Lattice gas on the Shastry–Sutherland lattice, with V₁, V₂, V₄, W₁ and W₂

The infinite Shastry–Sutherland lattice has sites (1,−2), (−2,−1), (2,1), (−1,2), repeated with periods (6,0) and (0,6), with metric R² = x² + y². Each site has an occupation n = 0 or 1, and H = Σ V nᵢnⱼ + Σ W nᵢnⱼnₖ, counting each pair once, with couplings labelled by symmetry class. W₁ acts on every image of the triangle (2,1), (−1,2), (1,4) (1 per site). W₂ acts on every image of the right triangle (1,−2), (2,1), (−1,2) (2 per site).

class | R² | example | pairs per site
1 | 8 | (4,−1) to (2,1) | 1/2
2 | 10 | (2,1) to (−1,2) | 2
4 | 32 | (1,−2) to (5,2) | 1/2

Bound the least energy per site E₀ at each density θ from 0 to 1, for (V₁, V₂, V₄, W₁, W₂) = (4, 1, 1, 1, 1), (10, 4, 1, −2, 1), (5, 5, 1, −2, 1), (6, 4, 1, −3, 2) and (10, 8, 2, 1, −2).

With spatial averages θ = ⟨n⟩, P = ⟨nᵢnⱼ⟩ and T = ⟨nᵢnⱼnₖ⟩, the energy per site is E = (1/2)V₁P₁ + 2V₂P₂ + (1/2)V₄P₄ + W₁T₁ + 2W₂T₂. An inequality that holds in every state of a small cluster can be averaged over all the cluster's symmetry images. That makes it a linear constraint on these moments in any configuration, periodic or not. Below, a, b, c, … are the values on a cluster's sites, in order, and brackets give the classes of their pairs. Coexisting domains of two structures attain the chord between their points (θ, E). Kanamori's method proves a chord to be E₀ by writing E minus the chord as a sum of nonnegative terms.

For (4, 1, 1, 1, 1), E = 2P₁ + 2P₂ + (1/2)P₄ + T₁ + 2T₂. A search of periodic cells suggests these structures, with moments (θ, P₁, P₂, P₄, T₁, T₂):
I: the empty lattice; (0, 0, 0, 0, 0, 0); E = 0
II: particles only where x − y ≡ 1 mod 3 (4-site cell); (1/4, 0, 0, 0, 0, 0); E = 0
III: particles only where x ≡ 2 mod 3 (4-site cell); (1/2, 0, 1/4, 0, 0, 0); E = 1/2
IV: vacancies only where y ≡ 1, 5 mod 9 (12-site cell); (2/3, 1/3, 1/3, 2/3, 0, 1/6); E = 2
V: vacancies only where x − y ≡ 1 mod 3 (4-site cell); (3/4, 1/2, 1/2, 1/2, 1/4, 1/4); E = 3
VI: the full lattice; (1, 1, 1, 1, 1, 1); E = 15/2

Chord I–II is exact, as E = 2P₁ + 2P₂ + (1/2)P₄ + T₁ + 2T₂ ≥ 0.
On the rhombus a (1,−2), b (4,−1), c (2,1), d (5,2) [bc in class 1; ab, ac, bd, cd in 2; ad in 4], the integer N = a+b+c+d has ⟨N⟩ = 4θ and ⟨N²⟩ = 4θ + 2P₁ + 8P₂ + 2P₄, so (N−1)(N−2) ≥ 0 gives L₁ = 1 − 4θ + P₁ + 4P₂ + P₄ ≥ 0.
Chord II–III is exact, as E − (2θ − 1/2) = (1/2)L₁ + (3/2)P₁ + T₁ + 2T₂ ≥ 0.
On (4,−1), (2,1) [in class 1], L₂ = ⟨(1−a)(1−b)⟩ = 1 − 2θ + P₁ ≥ 0.
On the sites of L₁, N = a+b+c+d has ⟨N⟩ = 4θ and ⟨N²⟩ = 4θ + 2P₁ + 8P₂ + 2P₄, so (N−2)(N−3) ≥ 0 gives L₃ = 3 − 8θ + P₁ + 4P₂ + P₄ ≥ 0.
On the square a (1,−2), b (−2,−1), c (2,1), d (−1,2), add these lines, whose means follow the arrows:
  −(a + b + c + d) → −4θ
  abc + abd + acd + bcd → 4T₂
Over 2⁴ states the least sum is −2, so L₄ = 1 − 2θ + 2T₂ ≥ 0.
Chord III–IV is exact, as E − (9θ − 4) = (3/2)L₂ + (1/2)L₃ + L₄ + T₁ ≥ 0.
On (2,1), (−1,2) [in class 2], L₅ = ⟨(1−a)(1−b)⟩ = 1 − 2θ + P₂ ≥ 0.
On (2,1), (−1,2), (1,4) [ab, ac in class 2; abc in T₁], L₆ = ⟨a(1−b)(1−c)⟩ = θ − 2P₂ + T₁ ≥ 0.
Chord IV–V is exact, as E − (12θ − 6) = (3/2)L₂ + (1/2)L₃ + L₄ + 2L₅ + L₆ ≥ 0.
On (1,−2), (5,2) [in class 4], L₇ = ⟨(1−a)(1−b)⟩ = 1 − 2θ + P₄ ≥ 0.
On (1,−2), (2,1), (−1,2) [ab, bc in class 2; abc in T₂], L₈ = ⟨b(1−a)(1−c)⟩ = θ − 2P₂ + T₂ ≥ 0.
Chord V–VI is exact, as E − (18θ − 21/2) = 2L₂ + 8L₅ + L₆ + (1/2)L₇ + 2L₈ ≥ 0.

So at chemical potential μ the ground state has θ = 1/4 for 0 < μ < 2, θ = 1/2 for 2 < μ < 9, θ = 2/3 for 9 < μ < 12 and θ = 3/4 for 12 < μ < 18. A linear program at fixed θ also bounds E₀, starting from the range that the one-site moment leaves each term alone (Fréchet's inequalities). The table gives its bound at the θ of II, III, IV and V as larger clusters are admitted, and the worst gap there, relative to the 1 by which III beats a random arrangement with the same θ, which has E = 3/2.

θ | 1/4 | 1/2 | 2/3 | 3/4 | gap
each term alone (Fréchet) | 0 | 0 | 3/2 | 3 | 50%
plus L on ≤ 3 sites | 0 | 0 | 3/2 | 3 | 50%
plus L on ≤ 4 sites | 0 | 1/2 | 2 | 3 | 0

For (10, 4, 1, −2, 1), E = 5P₁ + 8P₂ + (1/2)P₄ − 2T₁ + 2T₂. The candidates are:
I: θ = 0, E = 0
II: θ = 1/4, E = 0
VII: particles only where y ≡ 1, 5 mod 9 (12-site cell); (1/3, 0, 0, 1/3, 0, 0); E = 1/6
III: θ = 1/2, E = 2
IV: θ = 2/3, E = 5
V: θ = 3/4, E = 27/4
VI: θ = 1, E = 27/2

On (2,1), (−1,2), (1,4) [bc in class 1; abc in T₁], L₉ = ⟨bc(1−a)⟩ = P₁ − T₁ ≥ 0.
Chord I–II is exact, as E = 2L₉ + 3P₁ + 8P₂ + (1/2)P₄ + 2T₂ ≥ 0.
Chord II–VII is exact, as E − (2θ − 1/2) = (1/2)L₁ + 2L₉ + (5/2)P₁ + 6P₂ + 2T₂ ≥ 0.
On (2,1), (−1,2), (1,4) [bc in 1; ab, ac in 2; abc in T₁], L₁₀ = ⟨(1−a)(1−b)(1−c)⟩ = 1 − 3θ + P₁ + 2P₂ − T₁ ≥ 0.
Chord VII–III is exact, as E − (11θ − 7/2) = (1/2)L₁ + 3L₁₀ + (3/2)P₁ + T₁ + 2T₂ ≥ 0.
Chord III–IV is exact, as E − (18θ − 7) = (3/2)L₂ + (1/2)L₃ + L₄ + 3L₁₀ + T₁ ≥ 0.
Chord IV–V is exact, as E − (21θ − 9) = (5/2)L₂ + (1/2)L₃ + L₄ + 2L₅ + 2L₁₀ ≥ 0.
Chord V–VI is exact, as E − (27θ − 27/2) = 3L₂ + 8L₅ + (1/2)L₇ + 2L₈ + 2L₁₀ ≥ 0.
So θ = 1/4 for 0 < μ < 2, θ = 1/3 for 2 < μ < 11, θ = 1/2 for 11 < μ < 18, θ = 2/3 for 18 < μ < 21 and θ = 3/4 for 21 < μ < 27. At θ = 1/2 the linear program's bound, with Fréchet's inequalities always kept, drops from 2 to 5/4 without L₁₀. No other single L matters there.

For (5, 5, 1, −2, 1), E = (5/2)P₁ + 10P₂ + (1/2)P₄ − 2T₁ + 2T₂. The candidates are:
I: θ = 0, E = 0
II: θ = 1/4, E = 0
VII: θ = 1/3, E = 1/6
VIII: particles only where x ≡ 0 mod 2 (4-site cell); (1/2, 1/2, 0, 1/2, 0, 0); E = 3/2
V: θ = 3/4, E = 13/2
VI: θ = 1, E = 13

Chord I–II is exact, as E = 2L₉ + (1/2)P₁ + 10P₂ + (1/2)P₄ + 2T₂ ≥ 0.
Chord II–VII is exact, as E − (2θ − 1/2) = (1/2)L₁ + 2L₉ + 8P₂ + 2T₂ ≥ 0.
Chord VII–VIII is exact, as E − (8θ − 5/2) = (1/2)L₁ + 2L₁₀ + 4P₂ + 2T₂ ≥ 0.
Chord VIII–V is exact, as E − (20θ − 17/2) = (1/2)L₃ + L₄ + 4L₅ + 2L₁₀ ≥ 0.
Chord V–VI is exact, as E − (26θ − 13) = (1/2)L₂ + 10L₅ + (1/2)L₇ + 2L₈ + 2L₁₀ ≥ 0.
So θ = 1/4 for 0 < μ < 2, θ = 1/3 for 2 < μ < 8, θ = 1/2 for 8 < μ < 20 and θ = 3/4 for 20 < μ < 26. At θ = 1/2 the linear program's bound drops from 3/2 to 1/2 without L₁₀. No other single L matters there.

For (6, 4, 1, −3, 2), E = 3P₁ + 8P₂ + (1/2)P₄ − 3T₁ + 4T₂. The candidates are:
I: θ = 0, E = 0
II: θ = 1/4, E = 0
VII: θ = 1/3, E = 1/6
VIII: θ = 1/2, E = 7/4
IX: vacancies only where y ≡ 1, 8 mod 9 (12-site cell); (2/3, 2/3, 1/3, 1/3, 1/3, 1/6); E = 9/2
V: θ = 3/4, E = 6
VI: θ = 1, E = 25/2

Chord I–II is exact, as E = 3L₉ + 8P₂ + (1/2)P₄ + 4T₂ ≥ 0.
On the sites of L₆, ⟨ab(1−c) + ac(1−b)⟩ = 2P₂ − 2T₁, so L₁₁ = P₂ − T₁ ≥ 0.
Chord II–VII is exact, as E − (2θ − 1/2) = (1/2)L₁ + (5/2)L₉ + (1/2)L₁₁ + (11/2)P₂ + 4T₂ ≥ 0.
Chord VII–VIII is exact, as E − ((19/2)θ − 3) = (1/2)L₁ + (5/2)L₁₀ + (1/2)L₁₁ + (1/2)P₂ + 4T₂ ≥ 0.
Chord VIII–IX is exact, as E − ((33/2)θ − 13/2) = (1/2)L₃ + 2L₄ + (1/2)L₅ + (5/2)L₁₀ + (1/2)L₁₁ ≥ 0.
Chord IX–V is exact, as E − (18θ − 15/2) = 2L₄ + 2L₅ + (1/2)L₇ + 3L₁₀ ≥ 0.
Chord V–VI is exact, as E − (26θ − 27/2) = 10L₅ + (1/2)L₇ + 4L₈ + 3L₁₀ ≥ 0.
So θ = 1/4 for 0 < μ < 2, θ = 1/3 for 2 < μ < 19/2, θ = 1/2 for 19/2 < μ < 33/2, θ = 2/3 for 33/2 < μ < 18 and θ = 3/4 for 18 < μ < 26. At θ = 1/2 the linear program's bound drops from 7/4 to 21/20 without L₁₀. No other single L matters there.

For (10, 8, 2, 1, −2), E = 5P₁ + 16P₂ + P₄ + T₁ − 4T₂. The candidates are:
I: θ = 0, E = 0
II: θ = 1/4, E = 0
VII: θ = 1/3, E = 1/3
VIII: θ = 1/2, E = 3
IV: θ = 2/3, E = 7
X: vacancies only where x − y ≡ 1, 11 mod 12 (8-site cell); (3/4, 1/2, 1/2, 1/2, 1/4, 1/2); E = 37/4
VI: θ = 1, E = 19

On (1,−2), (2,1), (−1,2) [ab in class 2; abc in T₂], L₁₂ = ⟨ab(1−c)⟩ = P₂ − T₂ ≥ 0.
Chord I–II is exact, as E = 4L₁₂ + 5P₁ + 12P₂ + P₄ + T₁ ≥ 0.
Chord II–VII is exact, as E − (4θ − 1) = L₁ + 4L₁₂ + 4P₁ + 8P₂ + T₁ ≥ 0.
Chord VII–VIII is exact, as E − (16θ − 5) = L₁ + 4L₁₀ + 4L₁₂ + 5T₁ ≥ 0.
On a (1,−2), b (4,−1), c (2,1), d (−1,2), e (5,2), f (1,4), add:
  c → θ
  −bc → −P₁
  abc + bce + cdf → 3T₁
  −(acd + cef) → −2T₂
Over 2⁶ states the least sum is 0, so L₁₃ = θ − P₁ + 3T₁ − 2T₂ ≥ 0.
Chord VIII–IV is exact, as E − (24θ − 9) = L₃ + 6L₁₀ + 2L₁₃ + T₁ ≥ 0.
Chord IV–X is exact, as E − (27θ − 11) = L₂ + L₃ + 2L₅ + 5L₁₀ + 2L₁₃ ≥ 0.
Chord X–VI is exact, as E − (39θ − 20) = 5L₂ + 14L₅ + L₆ + L₇ + 4L₁₂ ≥ 0.
So θ = 1/4 for 0 < μ < 4, θ = 1/3 for 4 < μ < 16, θ = 1/2 for 16 < μ < 24, θ = 2/3 for 24 < μ < 27 and θ = 3/4 for 27 < μ < 39. At θ = 1/2 the linear program's bound drops from 3 to 2 without L₁₀. No other single L matters there.

The searches whose results were kept took 0.7 s.